Weighted clusters for the spin-1/2 Heisenberg model in a field on a 4/9-depleted body-centred cubic lattice, J = (1, 1, 1), h = 0.8

Spins 1/2 sit on an infinite body-centred cubic lattice with 4/9 of its sites removed. Its 3D cell has five sites (A1, A2, B1, B2, C), and B1(1,0,0) is B1 shifted by (1,0,0) cells. Each cell's nine bonds form three symmetry classes:
class 1, J₁ = 1: A1–B1, A1–B1(1,0,0), A1–B1(0,−1,0), A2–B2, A2–B2(−1,0,0), A2–B2(0,1,0) (making sheets)
class 2, J₂ = 1: A1–C(0,0,−1), A2–C (making three-site paths)
class 3, J₃ = 1: A1–A2 (making dimers)
H = Σ J Sᵢ·Sⱼ − h Σ Sᶻᵢ counts each bond once, with h = 0.8 and ħ = 1. Bound the ground-state energy per site, e.

Bounds are rounded outwards (lower ones down, upper ones up), and the levels in the term-by-term sum down. Unless stated otherwise, gaps and percentages come from the printed numbers.

Let c₁, c₂, c₃ be the means of ⟨S·S⟩ over each class and m(A), m(B), m(C) those of ⟨Sᶻ⟩ over each letter's sites. Then e = 1.2 c₁ + 0.4 c₂ + 0.2 c₃ − 0.32 m(A) − 0.32 m(B) − 0.16 m(C). Let each bond take the field 0.16 |J| from an A site, (4/15)|J| from a B site and 0.4 |J| from a C site. One bond splits by its total Sᶻ, with levels −0.25 ± √(0.5² + (4/75)²), 11/300, 139/300 in class 1; −0.25 ± √0.2644, −0.03, 0.53 in class 2; −0.75, 0.25, 0.09, 0.41 in class 3. Term by term, e ≥ −(6/5) × 0.7529 − (2/5) × 0.7642 − (1/5) × 0.75 > −1.3592.

Any state bounds e from above. These repeat a unit along the given cell vectors, perhaps with commuting or disjoint gates on top, so that interval arithmetic can evaluate them on the infinite lattice.
optimized unit | repeated by | e ≤
ten unentangled spins | (1,0,0) (0,1,0) (0,0,2) | −0.5214
ten spins with 18 commuting gates exp(−iθSᶻSᶻ), one a bond, in local axes | (1,0,0) (0,1,0) (0,0,2) | −0.6374
one 10-site cluster | (1,0,0) (0,1,0) (0,0,2) | −0.5874
one 10-site cluster joined by one 4-site and two 3-site gates | (1,0,0) (0,1,0) (0,0,2) | −0.6222

For Anderson's cluster bound, spread one cell's total couplings, 6 for c₁, 2 for c₂, 1 for c₃, −1.6 for m(A), −1.6 for m(B) and −0.8 for m(C), over the matching terms in a cluster, to make an operator W. Averaged over its symmetry copies, ⟨W⟩ = 5e in the ground state, so e ≥ λ/5 for its lowest eigenvalue λ. The weights can be tuned, and other terms added with weights that cancel over equivalent places, since neither changes that average. These are six of 48 clusters tried with tuned weights, each the best trade-off of bound and simplicity in its size range, except V, picked as a weaker contrast:
I, A1 with its five neighbours: A1, A2, C(0,0,−1), B1, B1(1,0,0), B1(0,−1,0)
II, A1 with its five neighbours and two further sites: A1, A2, B1, B1(1,0,0), B1(0,−1,0), C(0,0,−1), A1(−1,0,0), A1(0,1,0)
III, A1 with its five neighbours and four further sites: A1, A2, B1, B1(1,0,0), B1(0,−1,0), C(0,0,−1), A1(−1,0,0), A1(0,1,0), A1(1,1,0), A1(−1,−1,0)
IV, A1 with its five neighbours and six further sites: A1, A2, C(0,0,−1), B1, B1(1,0,0), B1(0,−1,0), A1(1,0,0), A1(−1,0,0), A1(0,1,0), A1(0,−1,0), A1(1,1,0), A1(−1,−1,0)
V, a class-3 bond with its eight neighbours and two further sites: A1, A2, C, C(0,0,−1), A1(0,0,1), A2(0,0,−1), B1, B2, B1(1,0,0), B1(0,−1,0), B2(−1,0,0), B2(0,1,0)
VI, A1 with its five neighbours and eight further sites: A1, A2, C(0,0,−1), A2(0,0,−1), C, B1, B1(1,0,0), B1(0,−1,0), A1(1,0,0), A1(−1,0,0), A1(0,1,0), A1(0,−1,0), A1(1,1,0), A1(−1,−1,0)

The table has certified lower bounds on e, with the number of free weights in brackets. The gap is from a row's best bound to the best trial state's energy, relative to that energy's magnitude, 0.6374.
cluster | sites | bonds by class | equal weights | tuned weights | added pair terms | added three-site terms | gap | seconds
I | 6 | 3+1+1 | −0.8869 | −0.7388 (1) | none free | none free | 16% | 0.2
II | 8 | 5+1+1 | −0.8776 | −0.7172 (5) | −0.7108 (17) | −0.7096 (47) | 11% | 0.9
III | 10 | 7+1+1 | −0.8737 | −0.7117 (7) | −0.7032 (33) | −0.7013 (140) | 10% | 11
IV | 12 | 9+1+1 | −0.8354 | −0.7040 (3) | −0.6971 (9) | −0.6960 (23) | 9.2% | 3
V | 12 | 6+4+1 | −0.7646 | −0.7222 (2) | −0.7222 (4) | −0.7221 (5) | 13% | 2
VI | 14 | 9+3+1 | −0.7939 | −0.6925 (7) | −0.6837 (19) | not run | 7.3% | 16
On VI, tuned weights close 65% of the gap from −0.7939 and added pair terms 5.6%. The 10 sites of III beat the 12 of V by 0.0208.

Number the sites of VI from 1 to 14. Each row's terms share its weight evenly.
for | terms | equal weight | mean in a ground state of that W | tuned weight
c₁ | 1–6, 1–7, 1–8 | 2 | −0.188 | 4.26
c₁ | 6–10, 6–11, 7–9, 7–13, 8–12, 8–14 | 4 | −0.462 | 1.74
c₂ | 1–3 | 2/3 | −0.185 | 1.54
c₂ | 2–5 | 2/3 | −0.382 | 0.1
c₂ | 3–4 | 2/3 | −0.690 | 0.36
c₃ | 1–2 | 1 | −0.507 | 1
m(A) | 1 | −8/45 | 0.156 | −1.2
m(A) | 2 | −8/45 | −0.147 | 0.17
m(A) | 4 | −8/45 | −0.010 | −0.13
m(A) | 9, 10, 11, 12, 13, 14 | −16/15 | 0.285 | −0.44
m(B) | 6, 7, 8 | −1.6 | −0.049 | −1.6
m(C) | 3 | −0.4 | 0.048 | −0.77
m(C) | 5 | −0.4 | 0.388 | −0.03
Equal weights let c₁ be −0.462 on 6–10 but −0.188 on the equivalent 1–6. Tuning gives these two terms the weights 0.29 and 1.4, and both means become −0.332 in a mixture of the tuned W's lowest states. For total Sᶻ = −2, −1, 0, 1, 2, W's lowest levels are −3.4228, −3.4496, −3.4634, −3.4619, −3.4385, and no other sector goes below the least of them. With these rounded weights, interval Cholesky factorization proves W ≥ −3.4635, so e ≥ −0.6927. The table's −0.6925 comes from a separate certificate, with the weights tuned to seven decimals.

That optimum still tells apart operators that the lattice makes equivalent. Added terms equalize the sets (a), (b) and (c) in turn, each the best of up to four tried, using five of the twelve further free weights.
set | added terms | mean just before its turn | weight
(a) | SˣSˣ + SʸSʸ on 1–9, 1–10, 1–11, 1–12, 1–13, 1–14 | 0.165 | −0.55
(a) | SˣSˣ + SʸSʸ on 9–12, 10–14, 11–13 | 0.245 | 0.19
(a) | SˣSˣ + SʸSʸ on 9–13, 10–11, 12–14 | 0.256 | 0.36
(b) | Sᶻ₁Sᶻ₃ | −0.092 | −0.95
(b) | Sᶻ₂Sᶻ₅ | −0.079 | 0.29
(b) | Sᶻ₃Sᶻ₄ | −0.085 | 0.66
(c) | SˣSˣ + SʸSʸ on 1–5 | 0.120 | −0.24
(c) | SˣSˣ + SʸSʸ on 2–3 | 0.157 | 0.24
The 13 earlier weights are now 4.2, 1.8, 1.87, 0, 0.13, 1, −0.9, 0.11, −0.27, −0.54, −1.6, −0.72, −0.08. With this rounding, W ≥ −3.4240, so e ≥ −0.6848, a gain of 0.0079. With unrounded weights, the three steps bring 77%, 11% and 12% of the gain. The table's −0.6837 comes from a separate certificate, with all 19 free weights tuned to seven decimals.

The best lower bound is the table's entry for VI with added pair terms, whose certificate isn't printed. So −0.6837 ≤ e ≤ −0.6374, which is 0.1160 to 0.1623 below the unentangled state's −0.5214. Diagonalizing 15 sites with periods (2,1,0) (1,2,0) (0,0,1) gives an uncertified −0.6447.
uncertified mean | optimum of cluster VI | best trial state | difference × coefficient in e
c₁ | −0.3254 | −0.3009 | 0.0294
c₂ | −0.3340 | −0.3080 | 0.0104
c₃ | −0.2804 | −0.2561 | 0.0049
m(A) | −0.0836 | −0.0949 | 0.0036
m(B) | 0.2516 | 0.2591 | −0.0024
m(C) | 0.3105 | 0.3084 | 0.0003
The last column adds up to 0.0462, which differs from cluster VI's gap of 0.0463 owing to rounding.

Retuning cluster IV, without added terms, at other values of h gives these bounds, beside some of its uncertified means:
h | e ≥ | m(A) | m(B) | m(C)
0.2 | −0.6412 | −0.05 | 0.12 | 0.14
0.4 | −0.6567 | −0.09 | 0.21 | 0.24
0.6 | −0.6784 | −0.11 | 0.26 | 0.29
1 | −0.7324 | −0.09 | 0.30 | 0.33
1.2 | −0.7637 | −0.07 | 0.31 | 0.34
1.6 | −0.8349 | −0.04 | 0.33 | 0.37
Used as a trial state at another h, the original ground state has energy e + (−0.4 m(A) − 0.4 m(B) − 0.2 m(C))(h − 0.8), which can't be below that row's bound. Since e ≤ −0.6374, h = 1.6 gives 0.4 m(A) + 0.4 m(B) + 0.2 m(C) ≤ (−0.8349 + 0.6374)/(−0.8) ≤ 0.247 and h = 0.2 gives 0.4 m(A) + 0.4 m(B) + 0.2 m(C) ≥ (−0.6412 + 0.6374)/0.6 ≥ −0.007.